Stark shift of ethynethiol at 200 kV/cm

Treat ethynethiol (SMILES C#CS) as a rigid rotor with principal axes a, b and c, ignoring nuclear spin. Its calculated dipole (B3LYP/def2-SVPD) is 0.07 D along the a axis and 0.8 D along the b axis. With no angular momentum about the field, a state is a function of the field's direction n = (x, y, z) in the frame (a, b, c). In GHz, with its rounded rotational constants, a coupling of 0.5034 per D·kV/cm and L = −i n×∇ on the unit sphere,

H = 286.6 L_x² + 5.487 L_y² + 5.384 L_z² − 7x − 80.5y.

Bound its lowest eigenvalue E, and how well 200 kV/cm orients the dipole. All claims are about this model, not about experiment.

Bounds, including derived ones and any figure marked "at least", are rounded outwards (lower ones down, upper ones up), and the field term's minimum is rounded down. Gaps and percentages come from the printed bounds.

The field term alone gives E ≥ −80.8038. To use the kinetic energy, take Barta's bound E ≥ min Hψ/ψ with ψ = exp(k·n). The linear part of this local energy is (10.871k_x − 7)x + (291.984k_y − 80.5)y, when k_z = 0, and the rest is −286.6(n×k)_x² − 5.487(n×k)_y² − 5.384(n×k)_z². Cancelling the linear part, with k ≈ (0.644, 0.276, 0), proves E ≥ −24.1. The better choice k = (0.2, 0.23, 0) has

Hψ/ψ ≈ −4.83x − 13.34y − 0.28x² + 0.5xy − 0.22y² − 15.38z².

Add 15.4(x² + y² + z² − 1), which is zero, and complete the squares:

15.12(x + 0.01639y − 0.1596)² + 15.18(y − 0.4369)² + 0.01938z² − 18.68.

Done in exact fractions, this gives E ≥ −18.7.

From above, k = (0.4, 0.27, 0) has |⟨n⟩| = coth 2|k| − 1/(2|k|) = 0.30337, with |k| = 0.48260, and energy (0.30337/0.48260)(5.4355·0.4² + 145.992·0.27² − 7·0.4 − 80.5·0.27). Hence E ≤ −8.18.

For a convergent ladder, keep the spherical harmonics up to J, and within the rest replace the field term by its minimum, about −80.8038. That lowers H and leaves only shell J + 1 coupled; higher shells lie above 5.384(J + 2)(J + 3) − 80.8038. At J = 0 the coupled levels solve E = −7²/[3(−69.93 − E)] − 80.5²/[3(211.18 − E)], the rest of shell 1 lies at 211.28, and the bound is the least of all these.

J | lower | Ritz (upper) | gap/|E| | time
0 | −71 | 0 | 838% | 3 ms
1 | −50 | −8 | 496% | 4 ms
2 | −17.8 | −8.4 | 111% | 6 ms
3 | −8.46954 | −8.46864 | 0.011% | 6 ms
4 | −8.469231 | −8.469217 | 0.00017% | 8 ms
5 | −8.4692252 | −8.4692250 | 2.4×10⁻⁶% | 9 ms

So the exponentials miss E by 121% from below and 3.4% from above, and the ladder passes them at J = 2 and J = 2. Second-order perturbation theory, −(7²/10.871 + 80.5²/291.984)/3 = −8.900, is too low by at least 0.43. Harmonic libration about the field, with quanta 29.50 and 214.4, gives half their sum less 80.8038, or 41.146, too high by at least 49. Taken alone, the dipole along a gives [−1.3771, −1.3770] and the dipole along b gives [−7.5350, −7.5349]; their sum is too low by at least 0.44.

E is concave in the field, and its slope against the relative field is −√(7² + 80.5²)⟨cos⟩, for the angle between dipole and field. At 198 and 202 kV/cm it is at least −8.3061 and −8.6339, against at most −8.4692 midway. So (−8.3061 + 8.4692)/0.01 ≤ √(7² + 80.5²)⟨cos⟩ ≤ (−8.4692 + 8.6339)/0.01, and for ethynethiol ⟨cos⟩ lies in [0.2018, 0.2039]. The last Ritz state has ⟨n⟩ = (0.257, 0.181, 0), uncertified, for a dipole along (0.087, 0.996, 0). The next eigenvalue of this H, 10.871 above E without a field, lies in [6.758524, 6.758527] by the last row's matrices, which is 15.2277 to 15.2278 above it.

Gaps and ratios use the printed bounds unless stated. Intermediate decimals and uncertified values are each rounded from full precision, but the libration estimate uses the printed ones. The comparisons with E use the table's best bounds, which are tighter than the worked exponentials'.